Weighted cluster bounds for the t–J model on a chain with four-rings and four sites per cell at n = 7/8

Spin-½ electrons move on an infinite one-dimensional lattice with sites A, B, C and D in each cell, and the operators c are projected so that no site is doubly occupied. Each cell's bonds, with the far end's cell offset in brackets, are of five types:
  α: A–B
  β: A–D, B–C(1)
  γ: B–C, A–D(1)
  δ: C–D
  ζ: D–C(1)
Coordination numbers are 3 for A and B, and 4 for C and D.

  H = Σ_bonds [−t T_ij + J(S_i·S_j − (1/4) n_i n_j)],

with T_ij = Σ_σ (c†_iσ c_jσ + h.c.), n_i = n_i↑ + n_i↓ and S_i the spin at i. Here t = 1 and J = 0.2. There are n = 7/8 electrons per site, or 7/2 per cell, and e is the ground-state energy per site. How well do clusters of 2 to 10 sites bound e from below?

Bounds are rounded outwards (lower ones down, upper ones up), and levels are rounded down unless marked “about”. Unless stated otherwise, gaps and percentages come from the printed numbers.

Single bonds. Sharing each site's terms equally among its bonds writes H − μ Σ n_i, with μ = 3, as a sum of two-site operators h.
  α, 1 per cell (1 = A, 2 = B): h = −T_12 + 0.2 S_1·S_2 − 0.05 n_1 n_2 − (n_1 + n_2). With N = 0 to 2 electrons the lowest levels are 0, −2 and −2.2.
  β, 2 per cell (1 = A, 2 = D): h = −T_12 + 0.2 S_1·S_2 − 0.05 n_1 n_2 − n_1 − 0.75 n_2. The levels are 0, −0.875 − 0.125√65 ≥ −1.8828 and −1.95.
  γ, 2 per cell (1 = B, 2 = C): the same h as β.
  δ, 1 per cell (1 = C, 2 = D): h = −T_12 + 0.2 S_1·S_2 − 0.05 n_1 n_2 − 0.75(n_1 + n_2). The levels are 0, −1.75 and −1.7.
  ζ, 1 per cell (1 = D, 2 = C): the same h as δ.
A cell has ⟨Σ n_i⟩ = 3.5, so e ≥ [−2.2 + 2 × (−1.95) + 2 × (−1.95) − 1.75 − 1.75 + 3 × 3.5]/4 = −0.7500.

Upper bounds come from trial states. Uncorrelated sites, filled at random, have energy about −0.0670. A Fermi sea with one fixed spin direction on each site in a quadrupled cell (a net spin of 0.31 per site, densities that differ by up to 0.23 on equivalent sites) gives e ≤ −0.4078. Matrix-product states of bond dimension 16, 40 and 100 give e ≤ −0.4662, −0.4681 and −0.4686. A gap is the distance from a lower bound to −0.4686, relative to the energy −0.0670 + 0.4686 = 0.4016 gained over the uncorrelated sites.

Anderson's clusters. Averaging a ground state over the lattice's symmetries keeps its energy and gives equivalent terms equal means. The equivalent sites are A ~ B and C ~ D. So if a cluster operator h has the same total coefficient, for each type of term, as one cell of H − μ Σ n_i, then 4e − 3.5μ = ⟨h⟩, which is at least the lowest level λ of h over all sectors of particle number and Sᶻ. Each bound has its own best μ, and a cluster's means refer to a mixture of the lowest states of h with the right density. Several clusters (I, II, …) may share h, and then their λ add. In equal sharing, each of them counts once for every symmetric copy that it has per cell. The table gives the lower bound on e when each total is shared equally, and when the shares are optimized. Sites are named by position, so B1 is site B of cell 1.
row | sites | shape | bonds | largest sector | equal weights | optimized | gap | seconds
(a) | A0 B0 D0; A0 C1 D1; A0 D0 C1 | path; path; path | 1α 1β; 1γ 1δ; 1β 1ζ | 6 | −0.7847 | −0.6547 | 46% | 0.2
(b) | A0 B0 C0 D0; A0 B0 D0 C1 | 4-ring; 4-ring | 1α 1β 1γ 1δ; 1α 2β 1ζ | 12 | −0.6197 | −0.5862 | 29% | 0.2
(c) | A0 B0 C0 D0; A0 A1 D1 C2 | 4-ring; star | 1α 1β 1γ 1δ; 1β 1γ 1ζ | 12 | −0.6096 | −0.5882 | 30% | 0.2
(d) | A0 B0 C0 D0 C1 | three 4-rings | 1α 2β 1γ 1δ 1ζ | 30 | −0.5607 | −0.5332 | 16% | 0.1
(e) | A0 B0 C0 D0 C1 D1 | five 4-rings | 1α 2β 2γ 2δ 1ζ | 90 | −0.5337 | −0.5168 | 12% | 0.1
(f) | A0 B0 D0 A1 B1 C1 D1 | four 4-rings | 2α 3β 2γ 1δ 1ζ | 210 | −0.5454 | −0.5181 | 12% | 0.6
(g) | A0 B0 C0 D0 B1 C1 D1 | five 4-rings, one dangling site | 1α 2β 3γ 2δ 1ζ | 210 | −0.5753 | −0.5093 | 10% | 0.6
(h) | A0 B0 D0 A1 B1 C1 D1 C2 | six 4-rings | 2α 4β 2γ 1δ 2ζ | 560 | −0.5654 | −0.5063 | 9.4% | 0.7
(i) | A0 B0 C0 D0 A1 B1 C1 D1 C2 | eight 4-rings | 2α 4β 3γ 2δ 2ζ | 1680 | −0.5145 | −0.4948 | 6.5% | 6
(j) | A0 B0 C0 D0 A1 B1 C1 D1 C2 D2 | ten 4-rings | 2α 4β 4γ 3δ 2ζ | 4200 | −0.5066 | −0.4883 | 4.9% | 8
With equal weights (f), (g) and (h) each lose to some smaller cluster. Optimized, (h) with 8 sites beats every equal-weight row.

Number the sites as listed, from 1. Row (d) has bonds α 12, β 14 25, γ 23, δ 34, ζ 45. Its optimized weights, at μ = 2.37, round to
  h = −T_12 − 0.77 T_14 − 1.23 T_25 − 2 T_23 − T_34 − T_45 + 0.2 S_1·S_2 + 0.13 S_1·S_4 + 0.27 S_2·S_5 + 0.4 S_2·S_3 + 0.2 S_3·S_4 + 0.2 S_4·S_5 − 0.05 n_1 n_2 + 0.21 n_1 n_4 − 0.31 n_2 n_5 − 0.1 n_2 n_3 − 0.05 n_3 n_4 − 0.05 n_4 n_5 − 1.44 n_1 − 3.3 n_2 − 1.84 n_3 − 1.78 n_4 − 1.12 n_5.
With 0, 1, 2, … electrons the lowest levels are about 0.00, −5.40, −8.72, −9.76, −10.428, −10.427. The proved minimum gives e ≥ [−10.4284 + 2.37 × 3.5]/4 ≥ −0.5334. A separate certificate, not shown, has less rounded coefficients, and its own minimum over all particle numbers gives −0.5332.

Row (e) has bonds α 12, β 14 25, γ 16 23, δ 34 56, ζ 45. Its optimized weights, at μ = 2.24, round to
  h = −T_12 − 2(T_14 + T_25)/2 − 2(T_16 + T_23)/2 − (T_34 + T_56)/2 − T_45 + 0.2 S_1·S_2 + 0.4(S_1·S_4 + S_2·S_5)/2 + 0.4(S_1·S_6 + S_2·S_3)/2 + 0.2(S_3·S_4 + S_5·S_6)/2 + 0.2 S_4·S_5 − 0.05 n_1 n_2 − 0.1(n_1 n_4 + n_2 n_5)/2 − 0.1(n_1 n_6 + n_2 n_3)/2 − 0.05(n_3 n_4 + n_5 n_6)/2 − 0.05 n_4 n_5 − 4.48(n_1 + n_2)/2 − 1.52(n_3 + n_6)/2 − 2.96(n_4 + n_5)/2.
The levels are about 0.00, −4.28, −7.44, −8.85, −9.55, −9.907, −9.907. The proved minimum gives e ≥ [−9.9069 + 2.24 × 3.5]/4 ≥ −0.5168.

Row (h) has bonds α 12 45, β 13 26 47 58, γ 17 56, δ 67, ζ 36 78. In its certificate, at μ = 2.08, h is the sum over rows of the coefficient times the average of the operators.
operators | equal share | mean at equal shares (uncertified) | optimized coefficient, rounded
T_ij on β bonds, total −2:
  T_13, T_58 | 1/2 | 0.08 | −1.23
  T_26, T_47 | 1/2 | 0.17 | −0.77
S_i·S_j on β bonds, total 0.4:
  S_1·S_3, S_5·S_8 | 1/2 | −0.34 | 0.32
  S_2·S_6, S_4·S_7 | 1/2 | 0.04 | 0.08
n_i n_j on β bonds, total −0.1:
  n_1 n_3, n_5 n_8 | 1/2 | 0.84 | −0.1
  n_2 n_6, n_4 n_7 | 1/2 | 0.66 | 0
n_i on A and B, total −4.16:
  n_1, n_5 | 1/2 | 0.87 | −3.18
  n_2, n_4 | 1/2 | 0.97 | −0.98
n_i on C and D, total −4.16:
  n_3, n_8 | 1/2 | 0.97 | −1.04
  n_6, n_7 | 1/2 | 0.70 | −3.12
The terms that leave no choice add −(T_12 + T_45)/2 − 2(T_17 + T_56)/2 − T_67 − (T_36 + T_78)/2 + 0.2(S_1·S_2 + S_4·S_5)/2 − 0.05(n_1 n_2 + n_4 n_5)/2 + 0.4(S_1·S_7 + S_5·S_6)/2 − 0.1(n_1 n_7 + n_5 n_6)/2 + 0.2 S_6·S_7 − 0.05 n_6 n_7 + 0.2(S_3·S_6 + S_7·S_8)/2 − 0.05(n_3 n_6 + n_7 n_8)/2.
The levels are about 0.00, −3.50, −6.13, −7.68, −8.50, −8.91, −9.21, −9.306, −9.23. The proved minimum gives e ≥ [−9.3063 + 2.08 × 3.5]/4 ≥ −0.5066. A separate certificate with less rounded coefficients gives −0.5063. Equal weights let ⟨S_2·S_6⟩ exceed ⟨S_1·S_3⟩ by 0.38, and the optimum brings both to about −0.08.

Reweighting (h) gains 0.0591, or 61% of its gap at equal weights. By the unrounded bounds of separate runs, reweighting only n_i gives 96% of that gain, only n_i n_j gives 22%, only S_i·S_j gives 4% and only T_ij gives 3%. Reweighting all but n_i gives 24%, all but n_i n_j gives over 99%, all but S_i·S_j gives 96% and all but T_ij gives 99%.

The gap 0.0377 of (h) splits among the terms of H by the difference of their uncertified means:
term | coefficient per site | mean in the bound | in the best trial state | part of the gap
T_ij on α bonds | −0.25 | 0.1744 | 0.1841 | −0.0024
T_ij on β bonds | −0.5 | 0.2152 | 0.2088 | 0.0032
T_ij on γ bonds | −0.5 | 0.2133 | 0.1844 | 0.0145
T_ij on δ bonds | −0.25 | 0.2217 | 0.1828 | 0.0097
T_ij on ζ bonds | −0.25 | 0.2692 | 0.2290 | 0.0101
S_i·S_j on β bonds | 0.1 | −0.0839 | −0.1039 | −0.0020
S_i·S_j on γ bonds | 0.1 | −0.3798 | −0.2958 | 0.0084
S_i·S_j on δ bonds | 0.05 | −0.0497 | −0.1308 | −0.0041
S_i·S_j on ζ bonds | 0.05 | −0.1812 | −0.1595 | 0.0011
Six smaller terms, not listed, make up −0.0008.

Result: −0.4883 ≤ e ≤ −0.4686, a gap of 4.9%. The lower bound comes from row (j), by a separate certificate that is not shown. The best mean-field energy found, −0.4078, is too high by 0.0608 to 0.0805.